# Finding the square that refutes an approximate density matrix: one C=N bond and two lone pairs of formamidine with its H4–N1–C–N3 dihedral at 90°

Formamidine (CH₄N₂, SMILES NC=N, with its heavy atoms numbered from the left), turned about its N1–C bond so that the dihedral H4–N1–C–N3 is 90° (from 8°). Bond lengths in Å: C–N3 1.26. We keep 8 electrons in 6 localized RHF/6-31G* orbitals, and freeze the other 16. Filled in the mean field: 1 = σ(C–N3), 2 = sp(N3), 3 = p(N1), 4 = π(C–N3). Empty: 5 = π*(C–N3), 6 = σ*(C–N3). Only the repulsion integrals that round to at least 30 millihartree in size are kept, and the mean field of the others is included in h.

H = Σ h_pq E_pq + ½ Σ (pq|rs) (E_pq E_rs − δ_qr E_ps), where E_pq = a†_p↑ a_q↑ + a†_p↓ a_q↓. It is defined by these rounded integrals, in units of 5 millihartree, with h_pq = h_qp and (pq|rs) = (qp|rs) = (rs|pq). Any others are zero.
h11 = −908, h22 = −723, h33 = −507, h44 = −695, h55 = −637, h66 = −605, h12 = −33, h13 = 9, h16 = 58, h23 = −6, h26 = 18, h34 = 3, h36 = 17, h45 = 56
(11|11) = 169, (11|22) = 106, (11|33) = 55, (11|44) = 116, (11|55) = 112, (11|66) = 147, (22|22) = 148, (22|33) = 40, (22|44) = 96, (22|55) = 94, (22|66) = 104, (33|33) = 128, (33|44) = 52, (33|55) = 58, (33|66) = 59, (44|44) = 102, (44|55) = 101, (44|66) = 109, (55|55) = 108, (55|66) = 112, (66|66) = 141
(12|12) = 7, (14|14) = 15, (16|16) = 32, (24|24) = 7, (25|25) = 8, (26|26) = 7, (45|45) = 30, (46|46) = 6, (56|56) = 9
(11|16) = −10, (11|26) = −9, (11|36) = −8, (11|45) = −7, (22|12) = 8, (22|16) = −24, (22|36) = −6, (22|45) = −30, (33|16) = 7, (33|36) = 10, (33|45) = 10, (44|16) = −7, (44|45) = −9, (66|16) = −6, (66|26) = −7, (66|36) = −7
(14|25) = −6, (14|56) = 10, (15|46) = 6, (16|45) = 23, (24|25) = −7

Proved bounds are rounded outwards. Means, estimates and other approximate numbers below are rounded one at a time, so a list of them can miss its exact total in the last digit, and one that shows as zero may just be small.

Several common approximations to the lowest energy E of 8 electrons aren't the energy of any state, so they can fall below E. When one does, its one- and two-electron density matrices must give a negative mean to some operator that is really nonnegative. The aim is to find a simple one, a square |A|² = A†A, since the same squares are what a rigorous lower bound would need.

## A trial state

H is small enough to diagonalize numerically, so we use the ground state and its energy to choose a short trial state, allowing up to six configurations and 20 determinants in all. For an upper bound, mix these configurations, where |222↑↓0⟩ means a†_1↑ a†_1↓ a†_2↑ a†_2↓ a†_3↑ a†_3↓ a†_4↑ a†_5↓ acting on the vacuum, and so on:
φ1 = |222200⟩
φ2 = |222020⟩
φ3 = |↑22↑↓↓⟩ − 2|↑22↓↑↓⟩ + |↑22↓↓↑⟩ + |↓22↑↑↓⟩ − 2|↓22↑↓↑⟩ + |↓22↓↑↑⟩
φ4 = |022202⟩
φ5 = |202220⟩
φ6 = |222↑↓0⟩ − |222↓↑0⟩
The determinant |222200⟩ has the energy −2·908 − 2·723 − 2·507 − 2·695 + 169 + 148 + 128 + 102 + 4·106 + 4·55 + 4·116 + 4·40 + 4·96 + 4·52 − 2·7 − 2·15 − 2·7 = −3317. By the Slater–Condon rules, the lower triangle of ⟨φi|H + 3317|φj⟩ is
φ1: 0
φ2: 30, 150
φ3: 138, 78, 4812
φ4: 32, 0, 78, 576
φ5: 8, 7, 0, 0, 216
φ6: 0, 18, 42, 0, 14, 202
Take ψ = 200 φ1 − 35 φ2 − 5 φ3 − 10 φ4 − 6 φ5 + 4 φ6. Then ⟨ψ|H + 3317|ψ⟩ = −439894 and ⟨ψ|ψ⟩ = 41693, so E ≤ −3317 − 439894/41693 ≤ −3327.55.

## Three approximations

For each excited configuration φk, let v be its matrix element with φ1, d its diagonal element in the matrix above, and s = ⟨φk|φk⟩. Second-order (Epstein–Nesbet) perturbation theory gives it the amplitude −v/d and lowers the energy by v²/d. Treating the excitations as independent solves each 2 × 2 problem with φ1 exactly, which lowers the energy by √((d/2s)² + v²/s) − d/2s. The coupled electron pair approximation CEPA(0) keeps the couplings between the excitations, and solves Σ_l K_kl t_l = −v_k, with K the excited configurations' block of the matrix above. Each excitation then lowers the energy by −v t. We confine all three methods to these configurations, which we picked from the single and double excitations of φ1 in the ground state.

| configuration | v | d | s | second order | independent | CEPA(0) t | −v t |
| --- | --- | --- | --- | --- | --- | --- | --- |
| φ2 | 30 | 150 | 1 | 6.000 | 5.777 | −0.1884 | 5.652 |
| φ3 | 138 | 4812 | 12 | 3.958 | 3.919 | −0.02499 | 3.449 |
| φ4 | 32 | 576 | 1 | 1.778 | 1.772 | −0.05217 | 1.669 |
| φ5 | 8 | 216 | 1 | 0.296 | 0.296 | −0.0325 | 0.260 |
| φ6 | 0 | 202 | 2 | 0.000 | 0.000 | 0.024 | 0.000 |

The energies are about −3329.03 from second-order perturbation theory, −3328.76 from independent excitations and −3328.03 from CEPA(0). Diagonalizing gives E ≈ −3327.96 (computed, not proved), so all three are too low. Consider independent excitations.

## Its density matrices

For u = φ1 + t φk, and E₁ the energy of φ1, ⟨u|H − E₁|u⟩ is 2tv + t²d. Dividing by ⟨u|u⟩ and minimizing solves the 2 × 2 problem. So the method's energy is Σ w ⟨u|H|u⟩ for these unnormalized vectors u and weights w, with the amplitudes rounded:
u1 = φ1 − 0.193 φ2, with w = 1/1.037249
u2 = φ1 − 0.028 φ3, with w = 1/1.009408
u3 = φ1 − 0.055 φ4, with w = 1/1.003025
u4 = φ1 − 0.037 φ5, with w = 1/1.001369
u5 = φ1, with w = −3
The last weight makes Σ w ⟨u|u⟩ = 1. With these rounded amplitudes, taking the means of all one- and two-electron operators by the same rule gives the energy −3328.76 and the occupations (1.985, 1.997, 2.000, 1.919, 0.084, 0.015), after rounding. Only φ1 has a negative weight. So a square can be negative only if it is smaller on the other vectors, taken together, than on φ1, for their lengths.

## The search

Let P_pp = a_p↓ a_p↑ and P_pq = a_q↓ a_p↑ + a_p↓ a_q↑ remove singlet pairs, let R_pq = (√2 a_q↑ a_p↑, a_q↓ a_p↑ + a_q↑ a_p↓, √2 a_q↓ a_p↓) remove a triplet pair, and let S_pq = ½ a_p† σ a_q, with σ the Pauli matrices. Write P12 for P_pq with p = 1 and q = 2, and so on, and sum a vector's square over its components. Squares of the P and R make up the D condition, those of their adjoints the Q condition, and those of the E and S the G condition. In each of the six types P, R, P†, R†, E and S, start from an operator A that annihilates φ1, and an operator B that takes φ1, or another configuration, to the same place as A takes an excited configuration. The mean of |A + cB|² is least at c = −⟨A†B⟩/⟨B†B⟩, where it is ⟨A†A⟩ − ⟨A†B⟩²/⟨B†B⟩. To find such pairs, compute these means for every A that annihilates φ1 and every B of its type that doesn't, apart from the E_pp and S_pp.

Of the 22 pairs with |⟨A†B⟩| > 0.02 and ⟨B†B⟩ > 0.1, the table has the eight with the largest ⟨A†B⟩²/⟨B†B⟩, taking at most two of each type.

| A | B | ⟨A†A⟩ | ⟨A†B⟩ | ⟨B†B⟩ | least mean |
| --- | --- | --- | --- | --- | --- |
| P55 | P44 | 0.0373 | −0.1861 | 0.9548 | 0.0010 |
| P56 | P14 | 0.01398 | −0.16643 | 1.91749 | −0.0005 |
| P14† | P56† | 0.0140 | −0.1664 | 1.9148 | −0.0005 |
| P44† | P55† | 0.0359 | −0.1861 | 0.9534 | −0.0004 |
| R14† | R56† | 0.0047 | 0.1664 | 5.7070 | −0.0002 |
| E16 | E54 | 0.0200 | −0.1664 | 1.9208 | 0.0056 |
| E45 | E54 | 0.0858 | −0.3721 | 1.9208 | 0.0137 |
| S45 | S54 | 0.0550 | 0.2791 | 1.4313 | 0.0006 |

An operator can take part in several excitations, and then it needs a partner for each. So in each type, take up to ten operators from the leading pairs, and try every set of two to four of them that has an A and a B and is connected by means above 0.02 in size. The best set is the one whose matrix of means ⟨X†Y⟩ has the lowest eigenvalue, after a penalty for each extra operator. Of the 34 sets tried, here is the best in each type, unless it has only two operators, with the lower triangle of its matrix of means.

For adding a singlet pair:
P22†: 0.0014
P44†: 0.0000, 0.0359
P55†: −0.0369, −0.1861, 0.9534
Before rounding, its lowest eigenvalue is about −0.0072.

For moving an electron:
E16: 0.0200
E45: 0.0000, 0.0858
E54: −0.1664, −0.3721, 1.9208
E61: −0.1097, −0.1664, 0.0000, 1.9893
Before rounding, its lowest eigenvalue is about −0.0399.

For moving an electron with a spin matrix:
S16: 0.0057
S45: 0.0000, 0.0550
S54: 0.0416, 0.2791, 1.4313
S61: 0.0823, 0.0416, 0.0000, 1.4827
Before rounding, its lowest eigenvalue is about −0.0104.

## A negative square

Among the best sets of each type, the most negative eigenvalue is about −0.0399, and comes from moving an electron. Rounding its eigenvector gives the square
|E16 + 0.98 E45 + 0.27 E54 + 0.13 E61|²
Its matrix elements ⟨u|·|u⟩ in u1, u2, u3, u4 and u5 are about 0.048136, 0.075006, 0.157491, 0.179646 and 0.179600. With their weights these add up to about −0.08167, and exact arithmetic confirms that the sum is negative. In ψ, which is a real state, the same square has the mean 0.00737.

## Result

So it is proved that no state, pure or mixed, has these density matrices: they break the G condition. The lowest eigenvalues of the whole D, Q and G matrices, in these operators, are about −0.0005, −0.0072 and −0.0399. Imposing all three conditions and minimizing gives a lower bound of about −3328.48 (computed, not proved), which rules out the approximate energy too, by 0.28.

# The same method for one C=N bond and two lone pairs of formamidine with its H4–N1–C–N3 dihedral at 120°

Formamidine (CH₄N₂, SMILES NC=N, with its heavy atoms numbered from the left), turned about its N1–C bond so that the dihedral H4–N1–C–N3 is 120° (from 8°). Bond lengths in Å: C–N3 1.26. We keep 8 electrons in 6 localized RHF/6-31G* orbitals, and freeze the other 16. Filled in the mean field: 1 = σ(C–N3), 2 = sp(N3), 3 = p(N1), 4 = π(C–N3). Empty: 5 = π*(C–N3), 6 = σ*(C–N3). Only the repulsion integrals that round to at least 30 millihartree in size are kept, and the mean field of the others is included in h.

H = Σ h_pq E_pq + ½ Σ (pq|rs) (E_pq E_rs − δ_qr E_ps), where E_pq = a†_p↑ a_q↑ + a†_p↓ a_q↓. It is defined by these rounded integrals, in units of 5 millihartree, with h_pq = h_qp and (pq|rs) = (qp|rs) = (rs|pq). Any others are zero.
h11 = −909, h22 = −724, h33 = −512, h44 = −699, h55 = −633, h66 = −608, h12 = −34, h13 = 8, h16 = 60, h23 = −5, h26 = 18, h34 = −11, h35 = −36, h36 = 5, h45 = 54, h56 = −1
(11|11) = 169, (11|22) = 106, (11|33) = 56, (11|44) = 116, (11|55) = 110, (11|66) = 148, (22|22) = 148, (22|33) = 41, (22|44) = 98, (22|55) = 91, (22|66) = 105, (33|33) = 126, (33|44) = 52, (33|55) = 63, (33|66) = 59, (44|44) = 103, (44|55) = 99, (44|66) = 109, (55|55) = 105, (55|66) = 110, (66|66) = 141
(12|12) = 7, (14|14) = 15, (16|16) = 32, (24|24) = 7, (25|25) = 7, (26|26) = 7, (45|45) = 29, (46|46) = 6, (56|56) = 8
(11|16) = −9, (11|26) = −9, (11|35) = 9, (11|36) = −6, (11|45) = −6, (22|12) = 8, (22|16) = −24, (22|35) = 8, (22|45) = −30, (33|16) = 7, (33|35) = −14, (33|36) = 7, (33|45) = 10, (44|16) = −8, (44|35) = 8, (44|45) = −10, (55|35) = 7, (66|16) = −7, (66|26) = −7, (66|35) = 8
(14|56) = 10, (16|45) = 23, (24|25) = −7

Several common approximations to the lowest energy E of 8 electrons aren't the energy of any state, so they can fall below E.

## A trial state

H is small enough to diagonalize numerically, so we use the ground state and its energy to choose a short trial state, allowing up to six configurations and 20 determinants in all. For an upper bound, mix these configurations, where |222↑↓0⟩ means a†_1↑ a†_1↓ a†_2↑ a†_2↓ a†_3↑ a†_3↓ a†_4↑ a†_5↓ acting on the vacuum, and so on:
φ1 = |222200⟩
φ2 = |222020⟩
φ3 = |↑22↑↓↓⟩ − |↑22↓↑↓⟩ − |↓22↑↓↑⟩ + |↓22↓↑↑⟩
φ4 = |022202⟩
φ5 = |222↑↓0⟩ − |222↓↑0⟩
φ6 = |202220⟩
The determinant |222200⟩ has the energy −2·909 − 2·724 − 2·512 − 2·699 + 169 + 148 + 126 + 103 + 4·106 + 4·56 + 4·116 + 4·41 + 4·98 + 4·52 − 2·7 − 2·15 − 2·7 = −3324. By the Slater–Condon rules, the lower triangle of ⟨φi|H + 3324|φj⟩ is
φ1: 0
φ2: 29, 156
φ3: 92, 72, 1646
φ4: 32, 0, 72, 572
φ5: −2, 18, 36, 0, 204
φ6: 7, 7, 0, 0, 14, 217
Take ψ = 200 φ1 − 31 φ2 − 9 φ3 − 10 φ4 + 6 φ5 − 6 φ6. Then ⟨ψ|H + 3324|ψ⟩ = −440654 and ⟨ψ|ψ⟩ = 41493, so E ≤ −3324 − 440654/41493 ≤ −3334.61.

## Three approximations

| configuration | v | d | s | second order | independent | CEPA(0) t | −v t |
| --- | --- | --- | --- | --- | --- | --- | --- |
| φ2 | 29 | 156 | 1 | 5.39 | 5.22 | −0.167 | 4.84 |
| φ3 | 92 | 1646 | 4 | 5.14 | 5.08 | −0.0472 | 4.34 |
| φ4 | 32 | 572 | 1 | 1.79 | 1.78 | −0.050 | 1.60 |
| φ5 | −2 | 204 | 2 | 0.02 | 0.02 | 0.035 | 0.07 |
| φ6 | 7 | 217 | 1 | 0.23 | 0.23 | −0.029 | 0.20 |

The energies are about −3336.57 from second-order perturbation theory, −3336.33 from independent excitations and −3335.05 from CEPA(0). Diagonalizing gives E ≈ −3335.09 (computed, not proved), so two of them are too low. Consider second-order perturbation theory.

## Its density matrices

For u = φ1 + t φk, and E₁ the energy of φ1, ⟨u|H − E₁|u⟩ is 2tv + t²d, which is −v²/d at t = −v/d. So the method's energy is Σ w ⟨u|H|u⟩ for these unnormalized vectors u and weights w, with the amplitudes rounded:
u1 = φ1 − 0.186 φ2, with w = 1
u2 = φ1 − 0.056 φ3, with w = 1
u3 = φ1 − 0.056 φ4, with w = 1
u4 = φ1 + 0.01 φ5, with w = 1
u5 = φ1 − 0.032 φ6, with w = 1
u6 = φ1, with w = −4.0515
With these rounded amplitudes, taking the means of all one- and two-electron operators by the same rule gives the energy −3336.57 and the occupations (1.981, 1.998, 2.000, 1.918, 0.084, 0.019), after rounding. Only φ1 has a negative weight. So a square can be negative only if it is smaller on the other vectors, taken together, than on φ1, for their lengths.

## The search

Of the 26 pairs with |⟨A†B⟩| > 0.02 and ⟨B†B⟩ > 0.1, the table has the eight with the largest ⟨A†B⟩²/⟨B†B⟩, taking at most two of each type.

| A | B | ⟨A†A⟩ | ⟨A†B⟩ | ⟨B†B⟩ | least mean |
| --- | --- | --- | --- | --- | --- |
| P55 | P44 | 0.0356 | −0.1860 | 0.9527 | −0.0007 |
| R56 | R14 | 0.0188 | 0.3360 | 5.7166 | −0.0009 |
| P14† | P56† | 0.0063 | −0.1120 | 1.9035 | −0.0003 |
| P44† | P55† | 0.0346 | −0.1860 | 0.9516 | −0.0018 |
| R14† | R56† | 0.0188 | 0.3360 | 5.7104 | −0.0010 |
| E16 | E54 | 0.03136 | −0.22400 | 1.92876 | 0.0053 |
| E45 | E54 | 0.09468 | −0.37200 | 1.92876 | 0.0229 |
| S45 | S54 | 0.0519 | 0.2790 | 1.4275 | −0.0026 |

Of the 35 sets tried, here is the best in each type, unless it has only two operators, with the lower triangle of its matrix of means.

For removing a singlet pair:
P55: 0.0356
P22: −0.0320, 0.9990
P44: −0.1860, 0.0000, 0.9527
Before rounding, its lowest eigenvalue is about −0.0017.

For adding a singlet pair:
P22†: 0.0010
P44†: 0.0000, 0.0346
P55†: −0.0320, −0.1860, 0.9516
Before rounding, its lowest eigenvalue is about −0.0070.

For moving an electron:
E16: 0.0314
E45: 0.0000, 0.0947
E54: −0.2240, −0.3720, 1.9288
E61: −0.1120, −0.2240, 0.0000, 1.9937
Before rounding, its lowest eigenvalue is about −0.0541.

## A negative square

Among the best sets of each type, the most negative eigenvalue is about −0.0541, and comes from moving an electron. Rounding its eigenvector gives the square
|E16 + E45 + 0.3 E54 + 0.16 E61|²
Its matrix elements ⟨u|·|u⟩ in u1, u2, u3, u4, u5 and u6 are about 0.07896, 0.07820, 0.20220, 0.23165, 0.23125 and 0.23120. With their weights these add up to about −0.11445, and exact arithmetic confirms that the sum is negative. In ψ, which is a real state, the same square has the mean 0.01736.

## Result

So it is proved that no state, pure or mixed, has these density matrices: they break the G condition. The lowest eigenvalues of the whole D, Q and G matrices, in these operators, are about −0.0022, −0.0074 and −0.0545. Imposing all three conditions and minimizing gives a lower bound of about −3335.44 (computed, not proved), which rules out the approximate energy too, by 1.13.

# The same method for one C=N bond and two lone pairs of formamidine with its H4–N1–C–N3 dihedral at 180°

Formamidine (CH₄N₂, SMILES NC=N, with its heavy atoms numbered from the left), turned about its N1–C bond so that the dihedral H4–N1–C–N3 is 180° (from 8°). Bond lengths in Å: C–N3 1.26. We keep 8 electrons in 6 localized RHF/6-31G* orbitals, and freeze the other 16. Filled in the mean field: 1 = σ(C–N3), 2 = sp(N3), 3 = p(N1), 4 = π(C–N3). Empty: 5 = π*(C–N3), 6 = σ*(C–N3). Only the repulsion integrals that round to at least 30 millihartree in size are kept, and the mean field of the others is included in h.

H = Σ h_pq E_pq + ½ Σ (pq|rs) (E_pq E_rs − δ_qr E_ps), where E_pq = a†_p↑ a_q↑ + a†_p↓ a_q↓. It is defined by these rounded integrals, in units of 5 millihartree, with h_pq = h_qp and (pq|rs) = (qp|rs) = (rs|pq). Any others are zero.
h11 = −909, h22 = −726, h33 = −519, h44 = −706, h55 = −617, h66 = −612, h12 = −35, h13 = −1, h16 = 62, h23 = 1, h26 = 19, h34 = −4, h35 = −45, h45 = 52
(11|11) = 168, (11|22) = 105, (11|33) = 58, (11|44) = 116, (11|55) = 108, (11|66) = 148, (22|22) = 147, (22|33) = 42, (22|44) = 100, (22|55) = 87, (22|66) = 105, (33|33) = 122, (33|44) = 53, (33|55) = 69, (33|66) = 59, (44|44) = 105, (44|55) = 97, (44|66) = 111, (55|55) = 103, (55|66) = 109, (66|66) = 143
(12|12) = 6, (14|14) = 15, (16|16) = 32, (24|24) = 8, (25|25) = 6, (26|26) = 7, (35|35) = 10, (45|45) = 27, (46|46) = 6, (56|56) = 8
(11|16) = −9, (11|26) = −10, (11|35) = 13, (11|45) = −6, (22|12) = 8, (22|16) = −24, (22|34) = −6, (22|35) = 11, (22|45) = −29, (33|16) = 7, (33|35) = −19, (33|45) = 11, (44|16) = −10, (44|35) = 12, (44|45) = −12, (55|35) = 9, (66|16) = −8, (66|26) = −7, (66|35) = 13
(14|56) = 10, (16|45) = 22, (24|25) = −7, (34|45) = 7

Several common approximations to the lowest energy E of 8 electrons aren't the energy of any state, so they can fall below E.

## A trial state

H is small enough to diagonalize numerically, so we use the ground state and its energy to choose a short trial state, allowing up to six configurations and 20 determinants in all. For an upper bound, mix these configurations, where |222↑↓0⟩ means a†_1↑ a†_1↓ a†_2↑ a†_2↓ a†_3↑ a†_3↓ a†_4↑ a†_5↓ acting on the vacuum, and so on:
φ1 = |222200⟩
φ2 = |↑22↑↓↓⟩ − |↑22↓↑↓⟩ − |↓22↑↓↑⟩ + |↓22↓↑↑⟩
φ3 = |222020⟩
φ4 = |022202⟩
φ5 = |220220⟩
φ6 = |222↑↓0⟩ − |222↓↑0⟩
The determinant |222200⟩ has the energy −2·909 − 2·726 − 2·519 − 2·706 + 168 + 147 + 122 + 105 + 4·105 + 4·58 + 4·116 + 4·42 + 4·100 + 4·53 − 2·6 − 2·15 − 2·8 = −3340. By the Slater–Condon rules, the lower triangle of ⟨φi|H + 3340|φj⟩ is
φ1: 0
φ2: 88, 1646
φ3: 27, 68, 170
φ4: 32, 68, 0, 569
φ5: 10, 0, 0, 0, 275
φ6: −2, 36, 22, 0, 0, 210
Take ψ = 200 φ1 − 9 φ2 − 27 φ3 − 10 φ4 − 7 φ5 + 6 φ6. Then ⟨ψ|H + 3340|ψ⟩ = −399737 and ⟨ψ|ψ⟩ = 41274, so E ≤ −3340 − 399737/41274 ≤ −3349.68.

## Three approximations

| configuration | v | d | s | second order | independent | CEPA(0) t | −v t |
| --- | --- | --- | --- | --- | --- | --- | --- |
| φ2 | 88 | 1646 | 4 | 4.705 | 4.652 | −0.0461 | 4.057 |
| φ3 | 27 | 170 | 1 | 4.288 | 4.185 | −0.1446 | 3.904 |
| φ4 | 32 | 569 | 1 | 1.800 | 1.794 | −0.05073 | 1.623 |
| φ5 | 10 | 275 | 1 | 0.364 | 0.363 | −0.0364 | 0.364 |
| φ6 | −2 | 210 | 2 | 0.019 | 0.019 | 0.0326 | 0.065 |

The energies are about −3351.18 from second-order perturbation theory, −3351.01 from independent excitations and −3350.01 from CEPA(0). Diagonalizing gives E ≈ −3350.32 (computed, not proved), so two of them are too low. Consider second-order perturbation theory.

## Its density matrices

For u = φ1 + t φk, and E₁ the energy of φ1, ⟨u|H − E₁|u⟩ is 2tv + t²d, which is −v²/d at t = −v/d. So the method's energy is Σ w ⟨u|H|u⟩ for these unnormalized vectors u and weights w, with the amplitudes rounded:
u1 = φ1 − 0.053 φ2, with w = 1
u2 = φ1 − 0.159 φ3, with w = 1
u3 = φ1 − 0.056 φ4, with w = 1
u4 = φ1 − 0.036 φ5, with w = 1
u5 = φ1 + 0.01 φ6, with w = 1
u6 = φ1, with w = −4.041149
With these rounded amplitudes, taking the means of all one- and two-electron operators by the same rule gives the energy −3351.17 and the occupations (1.982, 2.000, 1.997, 1.938, 0.065, 0.018), after rounding. Only φ1 has a negative weight. So a square can be negative only if it is smaller on the other vectors, taken together, than on φ1, for their lengths.

## The search

Of the 26 pairs with |⟨A†B⟩| > 0.02 and ⟨B†B⟩ > 0.1, the table has the eight with the largest ⟨A†B⟩²/⟨B†B⟩, taking at most two of each type.

| A | B | ⟨A†A⟩ | ⟨A†B⟩ | ⟨B†B⟩ | least mean |
| --- | --- | --- | --- | --- | --- |
| P55 | P44 | 0.02658 | −0.15900 | 0.96328 | 0.0003 |
| R56 | R14 | 0.0169 | 0.3180 | 5.7783 | −0.0006 |
| P14† | P56† | 0.0056 | −0.1060 | 1.9235 | −0.0002 |
| P44† | P55† | 0.0253 | −0.1590 | 0.9620 | −0.0010 |
| R14† | R56† | 0.01685 | 0.31800 | 5.77056 | −0.0007 |
| E16 | E54 | 0.02874 | −0.21200 | 1.94685 | 0.0057 |
| E45 | E54 | 0.0734 | −0.3180 | 1.9468 | 0.0215 |
| S45 | S54 | 0.0379 | 0.2385 | 1.4430 | −0.0015 |

Of the 35 sets tried, here is the best in each type, unless it has only two operators, with the lower triangle of its matrix of means.

For removing a singlet pair:
P55: 0.0266
P33: −0.0360, 0.9987
P44: −0.1590, 0.0000, 0.9633
Before rounding, its lowest eigenvalue is about −0.0009.

For adding a singlet pair:
P33†: 0.0013
P44†: 0.0000, 0.0253
P55†: −0.0360, −0.1590, 0.9620
Before rounding, its lowest eigenvalue is about −0.0064.

For moving an electron:
E16: 0.0287
E45: 0.0000, 0.0734
E54: −0.2120, −0.3180, 1.9468
E61: −0.1120, −0.2120, 0.0000, 1.9937
Before rounding, its lowest eigenvalue is about −0.0452.

## A negative square

Among the best sets of each type, the most negative eigenvalue is about −0.0452, and comes from moving an electron. Rounding its eigenvector gives the square
|E16 + 0.99 E45 + 0.27 E54 + 0.16 E61|²
Its matrix elements ⟨u|·|u⟩ in u1, u2, u3, u4, u5 and u6 are about 0.06207, 0.07785, 0.16789, 0.19707, 0.19743 and 0.19700. With their weights these add up to about −0.09380, and exact arithmetic confirms that the sum is negative. In ψ, which is a real state, the same square has the mean 0.01443.

## Result

So it is proved that no state, pure or mixed, has these density matrices: they break the G condition. The lowest eigenvalues of the whole D, Q and G matrices, in these operators, are about −0.0013, −0.0066 and −0.0455. Imposing all three conditions and minimizing gives a lower bound of about −3350.64 (computed, not proved), which rules out the approximate energy too, by 0.54.